Moment hierarchy for the spin-1/2 XY model on the hexagonal pyrochlore lattice, J = (1, 1)

Spins 1/2 with Pauli matrices X, Y, Z sit on the infinite hexagonal pyrochlore lattice (corner-sharing tetrahedra on the sites of hexagonal diamond). Its 3D cell has eight sites (A1 to A6, B1, B2), and A2(1,1,0) is A2 shifted by (1,1,0) cells. Each cell's 24 bonds form two symmetry classes:
class 1, J₁ = 1: A1–A2, A1–A2(1,1,0), A1–A3, A1–A3(1,0,0), A2–A3, A2–A3(0,−1,0), A4–A5, A4–A5(0,1,0), A4–A6, A4–A6(1,1,0), A5–A6, A5–A6(1,0,0) (making sheets)
class 2, J₂ = 1: A1–B1(1,0,0), A1–B2, A2–B1(0,−1,0), A2–B2, A3–B1, A3–B2, A4–B1, A4–B2(0,1,1), A5–B1, A5–B2(0,0,1), A6–B1, A6–B2(−1,0,1) (making a connected net)
H = Σ J (XᵢXⱼ + YᵢYⱼ) counts each bond once. Bound the ground-state energy per site, e.

Bounds and proved ranges are rounded outwards (lower ends down, upper ends up). Gaps and percentages come from the printed numbers.

Let t₁, t₂ be the means of ⟨XX + YY⟩ over each class. Then e = 1.5 t₁ + 1.5 t₂. Averaged over spin rotations about z, a bond has ⟨XX⟩ = ⟨YY⟩ = t/2. Squares give a first bound. Products are symmetrized, so that anticommuting strings cancel, and a string outside H is bounded by ±1.
Call A1 site 0 and A2, A3, A3(1,0,0), A2(1,1,0), B2, B1(1,0,0) sites 1 to 6, with T₁ = X₀X₁+X₀X₂+X₀X₃+X₀X₄+Y₀Y₁+Y₀Y₂+Y₀Y₃+Y₀Y₄ and T₂ = X₀X₅+X₀X₆+Y₀Y₅+Y₀Y₆. For V = 6.8 + T₁ + T₂,
  0 ≤ V² = 46.24 + 13.6 T₁ + 13.6 T₂ + T₁² + 2T₁T₂ + T₂².
On average T₁ = 4t₁, T₂ = 2t₂, T₁² ≤ 32 + 4t₁, T₁T₂ ≤ 8 + 4t₂ and T₂² ≤ 12, so 58.4 t₁ + 35.2 t₂ ≥ −106.24.
Call B1 site 0 and A3, A4, A5, A6, A1(−1,0,0), A2(0,1,0) sites 1 to 6, with T₁ = X₀X₁+X₀X₂+X₀X₃+X₀X₄+X₀X₅+X₀X₆+Y₀Y₁+Y₀Y₂+Y₀Y₃+Y₀Y₄+Y₀Y₅+Y₀Y₆. For V = 6.8 + T₁,
  0 ≤ V² = 46.24 + 13.6 T₁ + T₁².
On average T₁ = 6t₂ and T₁² ≤ 60 + 12t₁, so 12t₁ + 81.6 t₂ ≥ −106.24.
Multiplying by 0.02404 and 0.008013 and adding gives e ≥ −3.40532 + R, with the remainder R = −0.0001 t₁ − 0.00007 t₂ (rounded away from zero). Since t₁ ≤ 2 and t₂ ≤ 2, R ≥ −0.00034. So e ≥ −3.4057.

Any state bounds e from above. These repeat a unit along the given cell vectors, perhaps with commuting or disjoint gates on top, so that interval arithmetic can evaluate them on the infinite lattice.
optimized unit | repeated by | e ≤
eight unentangled spins | (1,0,0) (0,1,0) (0,0,1) | −1 + 10⁻⁶
eight spins with 24 commuting gates exp(−iθSᶻSᶻ), one a bond, in local axes | (1,0,0) (0,1,0) (0,0,1) | −1.3001
one 16-site cluster | (1,2,0) (1,1,−1) (1,0,0) | −1.2278
one 16-site and one 8-site cluster joined by five 4-site gates | (1,2,0) (1,1,−1) (1,−1,0) | −1.3346

The matrix ⟨P†Q⟩ over any list of operators is positive semidefinite in every state. A ground state averaged over symmetries keeps its energy, so entries can be equated under translations and 24 point operations, and many vanish or coincide by spin symmetries and time reversal. Optimizing over the remaining entries, or moments, is a semidefinite program, whose dual certificate is verified in interval arithmetic. Lists are centred on A1 and B1, with 1 included, and reach is the sum of an operator's sites' distances from the centre, in bonds. For example, with A1, A2, B2, A3 as sites 0 to 3, the matrix's real part includes
P \ Q | X₀ | X₁ | X₂ | iZ₀Y₂ | iZ₀Y₃
X₀ | 1 | (1/2)t₁ | (1/2)t₂ | (1/2)t₂ | (1/2)t₁
X₁ | (1/2)t₁ | 1 | (1/2)t₂ | 0 | 0
X₂ | (1/2)t₂ | (1/2)t₂ | 1 | −⟨Z₀Z₂⟩ | 0
iZ₀Y₂ | (1/2)t₂ | 0 | −⟨Z₀Z₂⟩ | 1 | (1/2)t₂
iZ₀Y₃ | (1/2)t₁ | 0 | 0 | (1/2)t₂ | 1

rung | operators added (how many at each centre) | moments | e ≥ | relative gap to −1.3346 | uncertified t₁, t₂ | seconds
1 | X, Y, Z to reach 1 (21+21); H's own bond strings to reach 1 (12+12) | 16 | −1.6458 | 23% | −0.55, −0.55 | <0.1
2 | X, Y, Z to reach 2 (75+75); H's own bond strings to reach 3 (60+60) | 240 | −1.6458 | 23% | −0.55, −0.55 | 0.1
3 | other Pauli strings on bonds to reach 2 (84+84) | 380 | −1.6148 | 21% | −0.54, −0.54 | 0.3
4 | products of spins two steps apart to reach 2 (243+243) | 1244 | −1.6127 | 21% | −0.54, −0.54 | 2
5 | three-spin products to reach 2 (405+405) | 1244 | −1.5815 | 18% | −0.53, −0.53 | 3
6 | other Pauli strings on bonds to reach 4 (336+336); three-spin products to reach 3 (945+945) | 4257 | −1.4844 | 11% | −0.49, −0.49 | 54
Three-spin products live on connected triples.

Starting from rung 5's −1.5815, each group of operators is either dropped or extended by one shell, and the extensions' gains were used to choose rung 6:
operators | e ≥ if dropped | next reach (how many) | moments | e ≥ if extended
X, Y, Z | −1.5815 | not run | – | –
H's own bond strings | −1.5839 | 4 (96+96) | 1697 | −1.5804
other Pauli strings on bonds | −1.5840 | 3 (210+210) | 2095 | −1.5715
products of spins two steps apart | −1.5849 | not run | – | –
three-spin products | −1.6127 | 3 (945+945) | 3006 | −1.4852
Dropping three-spin products costs most, 0.0312 or 13% of that rung's gap. Of the extensions that were run, that of three-spin products gains most, 0.0963 or 39% of that rung's gap. Adding other Pauli strings on bonds gained 0.031 at first, but only 0.0025 of that is lost by dropping them now.

Rung 6 raises the −3.4057 worked out above to −1.4844, with a separate certificate that isn't printed. So −1.4844 ≤ e ≤ −1.3346, which is 0.3346 to 0.4844 below the unentangled state's −1. Minimizing and maximizing a mean under rung 5 and e ≤ −1.3346 bounds it too.
symmetry-averaged mean | rung 6, uncertified | best trial state | proved range
t₁ | −0.495 | −0.445 | −0.646 to −0.226
t₂ | −0.495 | −0.445 | −0.664 to −0.243
XX on A1–A6(1,0,0) (2 steps) | 0.065 | not run | −0.499 to 0.664
XX on A1–B1 (2 steps) | 0.066 | not run | −0.268 to 0.333
XX on A1–A5 (3 steps) | −0.024 | not run | −0.503 to 0.411
XX on A1–A1(0,1,0) (3 steps) | −0.025 | not run | −0.854 to 0.853
XX on A1–A6(1,1,0) (4 steps) | 0.017 | not run | not run

At other values of J₂, rung 5 and a state with commuting gates, its repeating unit and angles chosen afresh for each row, give these bounds, beside the rung's uncertified means:
J₂ | e ≥ | e ≤ | relative gap | t₁ | t₂ | XX on A1–A6(1,0,0)
0.25 | −1.0688 | −0.8566 | 25% | −0.63 | −0.32 | 0.04
0.5 | −1.2087 | −0.9859 | 23% | −0.59 | −0.42 | 0.04
0.75 | −1.3856 | −1.1400 | 22% | −0.54 | −0.51 | 0.06
1.25 | −1.7801 | −1.4647 | 22% | −0.52 | −0.53 | 0.08
1.5 | −1.9804 | −1.6330 | 21% | −0.52 | −0.54 | 0.08
2 | −2.3864 | −1.9948 | 20% | −0.50 | −0.55 | 0.09